Kerr modes with frequency doubling on a square with a triangular roof

The a are boson annihilation operators, with no limit on the numbers n = a†a. Enclose the lowest eigenvalue E₀ of
  (a) H = a₁†a₁ + 2a₂†a₂ + a₃†a₃ + a₄†a₄ − 8a₅†a₅ + a₁†²a₁² + a₂†²a₂² + 3a₃†²a₃² + 3a₄†²a₄² + 3a₅†²a₅² − (2a₂ + 8a₄ + 2a₂†²a₁ + 2a₄†²a₁ + 2a₅†²a₁ + 3a₃†²a₂ + 2a₅†²a₂ + 3a₄†²a₃ + h.c.)
  (b) H = 2a₁†a₁ + 2a₂†a₂ + 2a₃†a₃ + 2a₄†a₄ + a₅†a₅ + a₁†²a₁² + a₂†²a₂² + a₃†²a₃² + a₄†²a₄² + 2a₅†²a₅² − (2a₁ + 2a₂ + 2a₃ + 2a₄ + 2a₅ + 3a₂†²a₁ + 3a₄†²a₁ + 3a₅†²a₁ + 3a₃†²a₂ + 3a₅†²a₂ + a₄†²a₃ + h.c.)
  (c) H = a₁†a₁ + 2a₂†a₂ + 2a₃†a₃ − 2a₄†a₄ + 2a₅†a₅ + 3a₁†²a₁² + 2a₂†²a₂² + 2a₃†²a₃² + 3a₄†²a₄² + 3a₅†²a₅² − (3a₁ + 8a₂ + 3a₃ + 3a₄ + 8a₅ + 3a₂†²a₁ + 6a₄†²a₁ + 6a₅†²a₁ + 3a₃†²a₂ + 2a₅†²a₂ + 3a₄†²a₃ + h.c.)

Bounds are rounded outwards (lower ones down, upper ones up). Percentages come from the rounded numbers as printed.

(a) With |A|² = A†A, put each term that changes the n's into a square:
  (2/3)|3a₁ − a₂²|² = 6a₁†a₁ + (2/3)a₂†²a₂² − (2a₂†²a₁ + h.c.)
  (1/3)|3a₁ − 2a₄²|² = 3a₁†a₁ + (4/3)a₄†²a₄² − (2a₄†²a₁ + h.c.)
  |2a₁ − a₅²|² = 4a₁†a₁ + a₅†²a₅² − (2a₅†²a₁ + h.c.)
  (3/20)|5a₂ − 4a₃²|² = (15/4)a₂†a₂ + (12/5)a₃†²a₃² − (3a₃†²a₂ + h.c.)
  (1/3)|3a₂ − 2a₅²|² = 3a₂†a₂ + (4/3)a₅†²a₅² − (2a₅†²a₂ + h.c.)
  (3/2)|2a₃ − a₄²|² = 6a₃†a₃ + (3/2)a₄†²a₄² − (3a₄†²a₃ + h.c.)
  (2/3)|−3 + a₂|² = 6 + (2/3)a₂†a₂ − (2a₂ + h.c.)
  (4/5)|−5 + 2a₄|² = 20 + (16/5)a₄†a₄ − (8a₄ + h.c.)
Since a†²a² = n(n − 1), what is left is −26 and a function of each whole number n:
  n₁(n₁ − 1) − 12n₁ ≥ −42, at n₁ = 6
  (1/3)n₂(n₂ − 1) − (65/12)n₂ ≥ −99/4, at n₂ = 9
  (3/5)n₃(n₃ − 1) − 5n₃ ≥ −13, at n₃ = 5
  (1/6)n₄(n₄ − 1) − (11/5)n₄ ≥ −42/5, at n₄ = 7
  (2/3)n₅(n₅ − 1) − 8n₅ ≥ −28, at n₅ = 6
The squares are nonnegative, so adding all this gives E₀ ≥ −142.15.

For an upper bound, take coherent states with α = (2.6, 2.8, 2, 2, 2.2), which replace each a and a† by its α. Then ⟨H⟩ = 6.76 + 2·7.84 + 4 + 4 − 8·4.84 + 45.6976 + 61.4656 + 3·16 + 3·16 + 3·23.4256 − 4·2.8 − 16·2 − 4·20.384 − 4·10.4 − 4·12.584 − 6·11.2 − 4·13.552 − 6·8 = −120.92.

Hence −142.15 ≤ E₀ ≤ −120.92, a gap of 18% of the trial energy's depth below the vacuum (at 0).

(b) Take
  (1/2)|6a₁ − a₂²|² = 18a₁†a₁ + (1/2)a₂†²a₂² − (3a₂†²a₁ + h.c.)
  (3/4)|4a₁ − a₄²|² = 12a₁†a₁ + (3/4)a₄†²a₄² − (3a₄†²a₁ + h.c.)
  |3a₁ − a₅²|² = 9a₁†a₁ + a₅†²a₅² − (3a₅†²a₁ + h.c.)
  (3/4)|4a₂ − a₃²|² = 12a₂†a₂ + (3/4)a₃†²a₃² − (3a₃†²a₂ + h.c.)
  |3a₂ − a₅²|² = 9a₂†a₂ + a₅†²a₅² − (3a₅†²a₂ + h.c.)
  (1/4)|4a₃ − a₄²|² = 4a₃†a₃ + (1/4)a₄†²a₄² − (a₄†²a₃ + h.c.)
  (1/2)|−4 + a₁|² = 8 + (1/2)a₁†a₁ − (2a₁ + h.c.)
  (1/2)|−4 + a₂|² = 8 + (1/2)a₂†a₂ − (2a₂ + h.c.)
  |−2 + a₃|² = 4 + a₃†a₃ − (2a₃ + h.c.)
  2|−1 + a₄|² = 2 + 2a₄†a₄ − (2a₄ + h.c.)
  |−2 + a₅|² = 4 + a₅†a₅ − (2a₅ + h.c.)
What is left is −26 and
  n₁(n₁ − 1) − (75/2)n₁ ≥ −741/2, at n₁ = 19
  (1/2)n₂(n₂ − 1) − (39/2)n₂ ≥ −200, at n₂ = 20
  (1/4)n₃(n₃ − 1) − 3n₃ ≥ −21/2, at n₃ = 6
  nothing on site 4
  nothing on site 5
So E₀ ≥ −607.

For an upper bound, take coherent states with α = (4, 4.5, 4, 4, 3.5). Then ⟨H⟩ = 2·16 + 2·20.25 + 2·16 + 2·16 + 12.25 + 256 + 410.0625 + 256 + 256 + 2·150.0625 − 4·4 − 4·4.5 − 4·4 − 4·4 − 4·3.5 − 6·81 − 6·64 − 6·49 − 6·72 − 6·55.125 − 2·64 = −507.8125.

Hence −607 ≤ E₀ ≤ −507.8125, a gap of 20% of the trial energy's depth below the vacuum (at 0).

(c) Take
  |3a₁ − a₂²|² = 9a₁†a₁ + a₂†²a₂² − (3a₂†²a₁ + h.c.)
  (3/2)|4a₁ − a₄²|² = 24a₁†a₁ + (3/2)a₄†²a₄² − (6a₄†²a₁ + h.c.)
  2|3a₁ − a₅²|² = 18a₁†a₁ + 2a₅†²a₅² − (6a₅†²a₁ + h.c.)
  (3/2)|2a₂ − a₃²|² = 6a₂†a₂ + (3/2)a₃†²a₃² − (3a₃†²a₂ + h.c.)
  (2/3)|3a₂ − a₅²|² = 6a₂†a₂ + (2/3)a₅†²a₅² − (2a₅†²a₂ + h.c.)
  |3a₃ − a₄²|² = 9a₃†a₃ + a₄†²a₄² − (3a₄†²a₃ + h.c.)
  |−3 + a₁|² = 9 + a₁†a₁ − (3a₁ + h.c.)
  (8/3)|−3 + a₂|² = 24 + (8/3)a₂†a₂ − (8a₂ + h.c.)
  |−3 + a₃|² = 9 + a₃†a₃ − (3a₃ + h.c.)
  (3/2)|−2 + a₄|² = 6 + (3/2)a₄†a₄ − (3a₄ + h.c.)
  4|−2 + a₅|² = 16 + 4a₅†a₅ − (8a₅ + h.c.)
What is left is −64 and
  3n₁(n₁ − 1) − 51n₁ ≥ −243, at n₁ = 9
  n₂(n₂ − 1) − (38/3)n₂ ≥ −140/3, at n₂ = 7
  (1/2)n₃(n₃ − 1) − 8n₃ ≥ −36, at n₃ = 8
  (1/2)n₄(n₄ − 1) − (7/2)n₄ ≥ −8, at n₄ = 4
  (1/3)n₅(n₅ − 1) − 2n₅ ≥ −4, at n₅ = 3
So E₀ ≥ −1205/3 ≥ −401.6667.

For an upper bound, take coherent states with α = (2.6, 2.8, 2.6, 3, 2.8). Then ⟨H⟩ = 6.76 + 2·7.84 + 2·6.76 − 2·9 + 2·7.84 + 3·45.6976 + 2·61.4656 + 2·45.6976 + 3·81 + 3·61.4656 − 6·2.6 − 16·2.8 − 6·2.6 − 6·3 − 16·2.8 − 6·20.384 − 12·23.4 − 12·20.384 − 6·18.928 − 4·21.952 − 6·23.4 = −315.832.

Hence −401.6667 ≤ E₀ ≤ −315.832, a gap of 27% of the trial energy's depth below the vacuum (at 0).